He⁺ in a hard sphere with a tetrahedral field

In atomic units and without spin, H = ½p² − 2/r + 0.2(x²z − y²z) in the continuum ball r < 3, with ψ = 0 at its wall. Enclose E, the lowest level with L_z ≡ 0 mod 2 and odd parity in y. Levels are counted within that sector.

Bounds are rounded outwards (lower ones and floors down, upper ones up). Gaps come from the printed numbers.

Split off U = 0.2(x²z − y²z), which is at least −2.079 in the ball. The rest separates, and local energies bound its first levels:
level | orbital (m) | at least | with U = −2.079
1 | 3d (2) | 0.721 | −1.358
2 | 4f (2) | 1.686 | −0.393
3 | 5g (2) | 2.750 | 0.671
4 | 5g (4) | 2.750 | 0.671
5 | 4d (2) | 3.208 | 1.129
6 | 6h (2) | 3.931 | 1.852

Try f = r²(3 − r)Y(2, 2), where Y(ℓ, m) are normalized spherical harmonics with Condon–Shortley signs, taken real and going as sin mφ.
  (x²z − y²z)Y(2, 2) = r³[(2√231/231)Y(5, 4)], and ⟨r³⟩ = 567/55.
With ⟨½p²⟩ = 2 and ⟨1/r⟩ = 1/2, E ≤ 2 − 1 ≤ 1.000, and the variance is 2.027. Temple's bound E ≥ ⟨H⟩ − variance/(ρ − ⟨H⟩) needs a floor ρ under level 2 but above ⟨H⟩, and −0.393 is too low.

To raise it, replace U by sU − 2.079(1 − s), so that every level rises with s. A floor ρ for one level then stays valid at larger s. There, each negative root of (H − ρ)v = μ(H − ρ)²v in a basis gives a floor ρ + 1/μ for one of the levels below (Lehmann). With 308 polynomials, and each s chosen beforehand from their Ritz values:
s | floor used | new floors, from level 1 | seconds, given the matrices
0.3 | 1.852 for level 6 | −0.736, 0.225, 1.291, 1.294, 1.747 | 0.04
0.5 | 1.747 for level 5 | −0.323, 0.632, 1.700, 1.710 | 0.04
1 | 1.700 for level 3 | 0.705, 1.628 | 0.04
With ρ = 1.628 as the floor for level 2, the single function f gives E ≥ 1.0000 − 2.027/0.628 ≥ −2.3. Four orthogonal functions, each normalized, do better:
function | row of H | row of H² | coefficient
r²(3 − r)Y(2, 2) | 1.0000, 0.9650, 0.3053, 0 | 3.02655, 9.66153, 2.16267, 1.32706 | 50
r²(3 − r)(r − 21/10)Y(2, 2) | 0.9650, 4.1323, 0.2486, 0.2092 | 9.66153, 39.54259, 3.59080, 5.23184 | −12
r⁵(3 − r)Y(5, 4) | 0.3053, 0.2486, 5.0000, 2.8610 | 2.16267, 3.59080, 47.20834, 98.59281 | −4
r⁵(3 − r)(r − 39/16)Y(5, 4) | 0, 0.2092, 2.8610, 11.8661 | 1.32706, 5.23184, 98.59281, 335.28963 | 1
That mixture has ⟨H⟩ ≈ 1902.7541/2661 ≈ 0.7151, ⟨H²⟩ ≈ 1455.34319/2661 ≈ 0.54692 and variance 0.0356, so 0.676 ≤ E ≤ 0.716.

Lehmann's lower bound is Temple's for the best mixture. Here it and Ritz's upper bound use polynomials in r, x, y and z that vanish at the wall, and Δ ≈ 0.924 is the distance to level 2.
degree | functions | Lehmann from 1.628 | Ritz | gap/Δ | seconds, given the matrices
3 | 1 | −2.3 | 1.1 | 3.7 | 0.003
4 | 3 | 0.628 | 0.727 | 0.11 | 0.003
5 | 7 | 0.663 | 0.722 | 0.064 | 0.003
6 | 13 | 0.675 | 0.710 | 0.038 | 0.004
7 | 22 | 0.7030 | 0.7052 | 0.0024 | 0.003
9 | 50 | 0.70462 | 0.70503 | 4.4e-4 | 0.004
11 | 95 | 0.7050021 | 0.7050042 | 2.3e-6 | 0.008
13 | 161 | 0.70500391 | 0.70500403 | 1.3e-7 | 0.02
The first floor, −0.393, is below E itself.

The best function has ⟨x²z − y²z⟩ ≈ −0.166 (f has 0), and its largest weights are 0.9948 on Y(2, 2), 0.0051 on Y(5, 4), 3.0e-5 on Y(4, 2), 1.5e-5 on Y(6, 6) and 9.8e-6 on Y(8, 6) (uncertified).

Scaling the applied field:
factor | steps in s | level 2's floor before | after | lower | upper
0.1 | 1 | 1.478 | 1.685 | 0.72120 | 0.72121
0.3 | 1 | 1.062 | 1.680 | 0.71991 | 0.71992
0.7 | 2 | 0.230 | 1.587 | 0.71341 | 0.71342
1 | 3 | −0.393 | 1.628 | 0.70500 | 0.70501
1.3 | 4 | −1.017 | 1.589 | 0.69340 | 0.69342